Order of two Bloch levels at X in a face-centred cubic lattice with space group F4̄3c

A particle in the infinite continuum has H = −∇² + V, with

V = −8 C₁ + 2 C₂
C₁ = sin 2x sin 2y sin 2z
C₂ = cos 5x cos 3y cos z − cos 5x cos y cos 3z + cyclic

Lengths are in units of a/2π and energies of (2πħ/a)²/2m, for a cube of side a. Reciprocal vectors G = (h, j, l) have integer entries that are all even or all odd, and |G|² = h² + j² + l².

At Bloch vector k = (1, 0, 0), sector A is even under (x, y, z) → (−x, −y, z), and odd under (x + π, −z, −y). Sector B is odd under (x + π, −z, −y) and (−x, −y, z). Bound their lowest levels, E_A and E_B, and Δ = E_B − E_A. “+ cyclic” adds the two images, under x → y → z → x, of all the terms before it in its sum.

Bounds are rounded outwards (lower ones down, upper ones up), and each term in a sum's upper bound is rounded up. Percentages and bounds on Δ come from the printed numbers.

Term by term V ≥ −(8×1 + 2×6) = −20, and subdividing the cell proves V ≥ v = −8.01.

Sector A has symmetrized waves of kinetic energy 1, 5, 9, …, of which nine are needed.

function | kinetic energy t | mean square
f₁ = cos x | 1 | 1/2
f₂ = sin x sin 2y sin 2z | 9 | 1/8
f₃ = sin 3x sin 2y sin 2z | 17 | 1/8
f₄ = cos 4x cos 3y cos z − cos 4x cos y cos 3z | 26 | 1/4
f₅ = cos 2x cos 5y cos z − cos 2x cos y cos 5z | 30 | 1/4
f₆ = cos 5y cos 3z − cos 3y cos 5z | 34 | 1/2
f₇ = cos 2x cos 5y cos 3z − cos 2x cos 3y cos 5z | 38 | 1/4
f₈ = cos 4x cos 5y cos z − cos 4x cos y cos 5z | 42 | 1/4
f₉ = cos 6x cos 3y cos z − cos 6x cos y cos 3z | 46 | 1/4

C₁f₁ = (1/2) f₂ + (1/2) f₃
C₂f₁ = (1/2) f₄ − (1/2) f₅ + (1/2) f₆ + (1/2) f₇ − (1/2) f₈ + (1/2) f₉
Vf₁ = −4 f₂ − 4 f₃ + f₄ − f₅ + f₆ + f₇ − f₈ + f₉

So f₁ has energy θ = 1, and squared couplings (after normalization) w₂ = 4²/4 = 4, w₃ = 4²/4 = 4, w₄ = 1²/2 = 0.5, w₅ = 1²/2 = 0.5, w₆ = 1² = 1, w₇ = 1²/2 = 0.5, w₈ = 1²/2 = 0.5 and w₉ = 1²/2 = 0.5. W = V − v is nonnegative with mean 8.01 in f₁, so Cauchy–Schwarz gives W ≥ |Wf₁⟩⟨Wf₁|/⟨f₁, Wf₁⟩ (Aronszajn). This rank-one term lifts the lowest level of −∇² + v from −7.01 to at least E, for any E between that and the next level, −3.01, at which Σ w/(t + v − E) ≤ 8.01²/(E + 7.01) − 8.01. At E = −3.02 the left side is 4/4.01 + 4/12.01 + 0.5/21.01 + 0.5/25.01 + 1/29.01 + 0.5/33.01 + 0.5/37.01 + 0.5/41.01 ≤ 0.998 + 0.334 + 0.024 + 0.020 + 0.035 + 0.016 + 0.014 + 0.013 = 1.454 and the right is at least 8.07, so E_A ≥ −3.02. V averages 0 in f₂, so f₁ + u f₂ has energy (1 − 2 u + 2.25 u²)/(1 + 0.25 u²), and u = 0.47 gives E_A ≤ 0.53.

Sector B starts at t = 1, 5, 9, …, of which eight are needed.

function | t | mean square
g₁ = sin x | 1 | 1/2
g₂ = cos x sin 2y sin 2z | 9 | 1/8
g₃ = cos 3x sin 2y sin 2z | 17 | 1/8
g₄ = sin 4x cos 3y cos z − sin 4x cos y cos 3z | 26 | 1/4
g₅ = sin 2x cos 5y cos z − sin 2x cos y cos 5z | 30 | 1/4
g₆ = sin 2x cos 5y cos 3z − sin 2x cos 3y cos 5z | 38 | 1/4
g₇ = sin 4x cos 5y cos z − sin 4x cos y cos 5z | 42 | 1/4
g₈ = sin 6x cos 3y cos z − sin 6x cos y cos 3z | 46 | 1/4

C₁g₁ = (1/2) g₂ − (1/2) g₃
C₂g₁ = −(1/2) g₄ + (1/2) g₅ + (1/2) g₆ − (1/2) g₇ + (1/2) g₈
Vg₁ = −4 g₂ + 4 g₃ − g₄ + g₅ + g₆ − g₇ + g₈

Here θ = 1, and w₂ = 4²/4 = 4, w₃ = 4²/4 = 4, w₄ = 1²/2 = 0.5, w₅ = 1²/2 = 0.5, w₆ = 1²/2 = 0.5, w₇ = 1²/2 = 0.5 and w₈ = 1²/2 = 0.5. Now W has mean 8.01, and E = −3.02 lies between −7.01 and −3.01. The sum is 4/4.01 + 4/12.01 + 0.5/21.01 + 0.5/25.01 + 0.5/33.01 + 0.5/37.01 + 0.5/41.01 ≤ 0.998 + 0.334 + 0.024 + 0.020 + 0.016 + 0.014 + 0.013 = 1.419, against 8.01²/3.99 − 8.01 ≥ 8.07, so E_B ≥ −3.02. V averages 0 in g₂, so g₁ + u g₂ has energy (1 − 2 u + 2.25 u²)/(1 + 0.25 u²), and u = 0.47 gives E_B ≤ 0.53.

So far −3.55 ≤ Δ ≤ 3.55, which leaves the order open. Now let P project on a sector's n functions of least kinetic energy, listed above or not. Ritz's upper bound ignores the rest. Schur's lower bound keeps the couplings to them, but lowers V to −8.01 among them. Aronszajn's lowers W = V + 8.01 ≥ 0 to WP(PWP)⁻¹PW, and also bounds the second level, which Temple's inequality needs.

sector | n | Ritz (upper) | Schur | Aronszajn | Temple | (upper − best lower)/splitting | time
A | 1 | 1.00 | −3.02 | −3.02 | no bound | 1.7×10⁴% | 4 ms
A | 5 | 0.51 | −0.09 | −0.04 | −4.67 | 2336% | 5 ms
A | 12 | 0.25 | 0.09 | 0.09 | −0.66 | 680% | 9 ms
A | 28 | 0.197 | 0.114 | 0.117 | −0.360 | 340% | 18 ms
A | 63 | 0.1335 | 0.1311 | 0.1312 | 0.1016 | 9.8% | 35 ms
A | 139 | 0.131443 | 0.131391 | 0.131392 | 0.130230 | 0.22% | 0.1 s
A | 209 | 0.1314015 | 0.1313948 | 0.1313949 | 0.1312055 | 0.028% | 0.3 s
B | 1 | 1.00 | −3.02 | −3.02 | no bound | 1.7×10⁴% | 4 ms
B | 5 | 0.51 | −0.07 | −0.02 | −4.17 | 2251% | 5 ms
B | 12 | 0.25 | 0.12 | 0.13 | −0.46 | 510% | 8 ms
B | 28 | 0.197 | 0.145 | 0.147 | −0.189 | 212% | 14 ms
B | 63 | 0.1566 | 0.1547 | 0.1547 | 0.1313 | 8.1% | 33 ms
B | 139 | 0.154973 | 0.154933 | 0.154934 | 0.154008 | 0.17% | 0.1 s
B | 209 | 0.1549412 | 0.1549360 | 0.1549360 | 0.1547852 | 0.022% | 0.2 s

Hence 0.0235345 ≤ Δ ≤ 0.0235463, and A is lower. The table's percentages take the splitting as 0.0235404. Among all the levels at this k (uncertified), E_A is band 1 and E_B is band 2.

First-order perturbation theory gives Δ = 0, missing the splitting. Second order gives 1 − 4/8 − 4/16 − 0.5/25 − 0.5/29 − 1/33 − 0.5/37 − 0.5/41 − 0.5/45 ≈ 0.1456 for A, which is provably too high, by about 60% of |Δ|. For B it gives 1 − 4/8 − 4/16 − 0.5/25 − 0.5/29 − 0.5/37 − 0.5/41 − 0.5/45 ≈ 0.1759, which is provably too high, by about 89% of |Δ|.

Against E_B ≈ 0.1549, at n = 12 the Ritz value, 0.2458, is 0.0909 too high and the Schur bound, 0.1250, is 0.0299 too low. The omitted part of the state has mean kinetic energy 33 and mean potential −0.6 (uncertified), where the bound assumes −8.01. Giving every omitted function the least of their kinetic energies, 21, makes the Schur bound 0.0050, which multiplies its error by 5.0. Using the floor −20 instead makes the Schur bound −0.0397, which multiplies its error by 6.5.